A Delsarte–Yudin test of an eigenspace embedding of the McLaughlin graph as a ground state of 1/r² on S²¹

N = 275 classical particles lie on the unit sphere in ℝ²², and r is the chord between two. The energy E sums 1/r² over all 37675 pairs, and E₀ is its minimum. The candidate is the vertices of the McLaughlin graph, which is distance-regular with intersection array {112, 81; 1, 56}, projected on the eigenspace −28 of its adjacency matrix and normalized.

The bounds from lower degrees are rounded down.

A vertex has 112, 162 others at graph distances 1, 2. The eigenvalue equation for the inner products t_i at distance i reads 112t₁ = −28, 1 + 30t₁ + 81t₂ = −28t₁, so they are −1/4, 1/6. Their squares sum to 25/2 over all vertices, which confirms the dimension 275/(25/2) = 22.

With t = x·y = 1 − r²/2, a pair has f(t) = 1/(2 − 2t). The zonal polynomials of S²¹ are P₁ = t, P₂ = (22t² − 1)/21, P₃ = (8t³ − t)/7, P₄ = (208t⁴ − 48t² + 1)/161, P₅ = (728t⁵ − 260t³ + 15t)/483, … Decimals are calculated from unrounded values, and then rounded.
t | partners n | f | P₂ | P₃ | P₄ | P₅
−1/4 | 112 | 2/5 | 1/56 | 1/56 | −19/2576 | −17/20608
1/6 | 162 | 3/5 | −1/54 | −1/54 | −2/1863 | 193/67068
So E/N = ½ Σ n f = 71. The candidate's structure factors S_k = 1 + Σ n P_k are S₁ = 0, S₂ = 0, S₃ = 0, S₄ = 0, S₅ = 2275/1656, so it's a 4-design. Any configuration's S_k are sums of squares, and for h = Σ c_k P_k,
2E/N = 275c₀ − h(1) + Σ n (f − h) + Σ_(k≥1) c_k S_k.
A bound needs h ≤ f and c₁, c₂, … ≥ 0.

Equality needs h to touch f at each of the candidate's values of t, tangentially. That takes degree 3, which the design's strength covers. The divided differences of f at −1/4, −1/4, 1/6, 1/6 are
order 0: 2/5, 2/5, 3/5, 3/5
order 1: 8/25, 12/25, 18/25
order 2: 48/125, 72/125
order 3: 288/625
Newton's products expand as
t + 1/4 = 1/4 + P₁
(t + 1/4)² = 19/176 + (1/2) P₁ + (21/22) P₂
(t + 1/4)²(t − 1/6) = 5/1056 + (5/48) P₁ + (7/22) P₂ + (7/8) P₃
So h = 144/275 + (14/25) P₁ + (3528/6875) P₂ + (252/625) P₃. The slack f − h = (288/625)(t + 1/4)²(t − 1/6)²/(1 − t) is nonnegative on [−1, 1).

Hence E₀/N ≥ (275c₀ − h(1))/2 = (275 × 144/275 − 2)/2. Both slack sums vanish exactly on the candidate, so it is a ground state, and E₀/N = 71.00000 exactly. Newton's products have no negative coefficient on P₁, P₂, …, so the proof works for every f with nonnegative derivatives: the candidate is universally optimal in Cohn and Kumar's sense.

Lower degrees give 68.2 (degree 1, contacts at −0.004) and 69.7 (degree 2, contacts at −1, 0.038).